How much do the electrons of Th¹⁸⁺ repel?

The thorium ion Th¹⁸⁺ has 72 electrons and a fixed nucleus, with H = Σᵢ(−½∇ᵢ² − 90/rᵢ) + W (continuum, nonrelativistic, atomic units), where W sums 1/rᵢⱼ over 2556 pairs. Bound ⟨W⟩ and ⟨Σ1/rᵢ⟩ in an exact ground state, of energy E.

Bounds are rounded outwards (lower ones down, upper ones up). The gap and percentages come from the printed numbers.

The Hartree–Fock determinant [Xe] 4f¹⁴ 5d⁴ ⁵D gives E ≤ −24253. So for any number t, a lower bound L on H + tW gives, in the ground state, t⟨W⟩ ≥ L − E ≥ L + 24253. Smearing the 72 electrons to Gaussians of width s lowers their repulsion, and their difference from a screening charge (charges q shaped like exp(−r²/a²)) has a positive Coulomb energy. Dropping that square gives Onsager's inequality W ≥ Σᵢu(rᵢ) − D, with u(r) = maxₛ[Σq erf(r/√(a² + s²))/r − 1/(√(2π)s)] and D = ΣΣqq′/√(π(a² + a′²)). That leaves independent electrons, whose lowest levels we add up. At t = 0, (q, a) = (3.3, 0.022), (13.7, 0.08), (31.8, 0.24), (22.9, 0.56) gives D ≤ 8363.98 (the unrounded sum of self-energies near 197, 936, 1681, 374 and cross terms near 615, 491, 152, 1943, 626, 1349). At a few radii, with one term for each Gaussian and the smeared electron's self-energy last, adding the terms as rounded:

r | best s | u(r) | screened charge 90 − ru
0.01 | 0.012 | 141 + 190 + 149 + 46 − 33 = 493 | 85.1
0.03 | 0.017 | 96 + 181 + 148 + 46 − 23 = 448 | 76.6
0.1 | 0.036 | 33.0 + 122.3 + 139.9 + 45.6 − 11.1 = 329.7 | 57.0
0.3 | 0.084 | 11.0 + 45.7 + 95.9 + 41.7 − 4.7 = 189.6 | 33.1
1 | 0.34 | 3.30 + 13.70 + 31.78 + 22.19 − 1.17 = 69.80 | 20.2

Lower bounds on the filled levels of −½∇² − 90/r + u are 1s² −3571.97, 2s² −633.51, 2p⁶ −614.91, 3s² −170.70, 3p⁶ −161.20, 3d¹⁰ −142.93, 4s² −53.54, 4p⁶ −49.08, 4d¹⁰ −40.64, 4f¹⁴ −28.95, 5s² −21.57, 5p⁶ −19.74, 5d⁴ −16.43, so E ≥ −16278.88 − 8363.98 ≥ −24643. That gap, 390 or 1.6% of the upper bound's size, gets divided by t, so t can't be small, while a large t distorts the atom.

The ground state's kinetic energy is |E| (virial theorem), so rescaling it gives the sharper 2|E| − t⟨W⟩ ≤ 2√(|E||L|). As |E| − √(|E||L|) grows with |E| here, 24253 may stand for |E|. The table shows both versions.

t | L | ⟨W⟩, plain | ⟨W⟩, rescaled
−1 | −34344 | ≤ 10091 | ≤ 9216
−0.95 | −33777 | ≤ 10026 | ≤ 9197
−0.7 | −31063 | ≤ 9729 | ≤ 9128
−0.5 | −29047 | ≤ 9588 | ≤ 9156
−0.3 | −27174 | ≤ 9737 | ≤ 9460
−0.2 | −26292 | ≤ 10195 | ≤ 9990
−0.1 | −25448 | ≤ 11950 | ≤ 11807
0.07 | −24104 | ≥ 2128 | ≥ 2131
0.15 | −23514 | ≥ 4926 | ≥ 4964
0.2 | −23159 | ≥ 5470 | ≥ 5533
0.3 | −22490 | ≥ 5876 | ≥ 5987
0.5 | −21356 | ≥ 5794 | ≥ 5978
0.7 | −20466 | ≥ 5410 | ≥ 5639

At t = −0.7, with u and D multiplied by 0.3, (q, a) = (2.8, 0.02), (11.8, 0.066), (36, 0.18), (21.3, 0.37) gives 0.3D ≤ 3320.25 (the unrounded sum of self-energies near 46.9, 252, 862, 147 and cross terms near 162, 188, 54.5, 750, 226, 631) and, per electron, the lower bounds 1s² −3880.70, 2s² −876.65, 2p⁶ −870.05, 3s² −349.37, 3p⁶ −345.54, 3d¹⁰ −338.27, 4s² −181.08, 4p⁶ −178.89, 4d¹⁰ −174.76, 4f¹⁴ −169.12, 5s² −110.29, 5p⁶ −109.05, 5d⁴ −106.76, so H + tW ≥ −27742.38 − 3320.25 ≥ −31063. Hence ⟨W⟩ ≤ 2(24253 − √(24253 × 31063))/(−0.7) ≤ 9128.

At t = 0.3, with u and D multiplied by 1.3, (q, a) = (4.2, 0.025), (16.4, 0.097), (32.2, 0.32), (16.8, 0.93) gives 1.3D ≤ 8935.50 (the unrounded sum of self-energies near 366, 1438, 1680, 157 and cross terms near 1009, 618, 111, 2317, 432, 807) and, per electron, the lower bounds 1s² −3479.91, 2s² −567.60, 2p⁶ −544.45, 3s² −127.06, 3p⁶ −116.02, 3d¹⁰ −95.00, 4s² −23.93, 4p⁶ −19.38, 4d¹⁰ −11.03, 5s² −2.44, 5p⁶ −1.22, 4f¹⁴ −0.37, 6s² −0.16, 6p² −0.09, so H + tW ≥ −13554.28 − 8935.50 ≥ −22490. Hence ⟨W⟩ ≥ 2(24253 − √(24253 × 22490))/0.3 ≥ 5987.

So 5987 ≤ ⟨W⟩ ≤ 9128, around the determinant's 8090. The width is 39% of that value and 8.1 times the energy gap, and rescaling removed 15% of the plain interval. The virial theorem also gives 90⟨Σ1/rᵢ⟩ = ⟨W⟩ + 2|E|, so ⟨Σ1/rᵢ⟩ is between (5987 + 48506)/90 ≥ 605 and (9128 + 49286)/90 ≤ 650. The determinant has 2 × 89.4 + 2 × 21.2 + 6 × 21.2 + 2 × 8.3 + 6 × 8.3 + 10 × 8.2 + 2 × 3.8 + 6 × 3.7 + 10 × 3.5 + 14 × 3.3 + 2 × 1.8 + 6 × 1.7 + 4 × 1.6 ≈ 628, subshell by subshell. The ratio of repulsion to nuclear attraction, ⟨W⟩/(⟨W⟩ + 2|E|), lies between 0.108 and 0.159.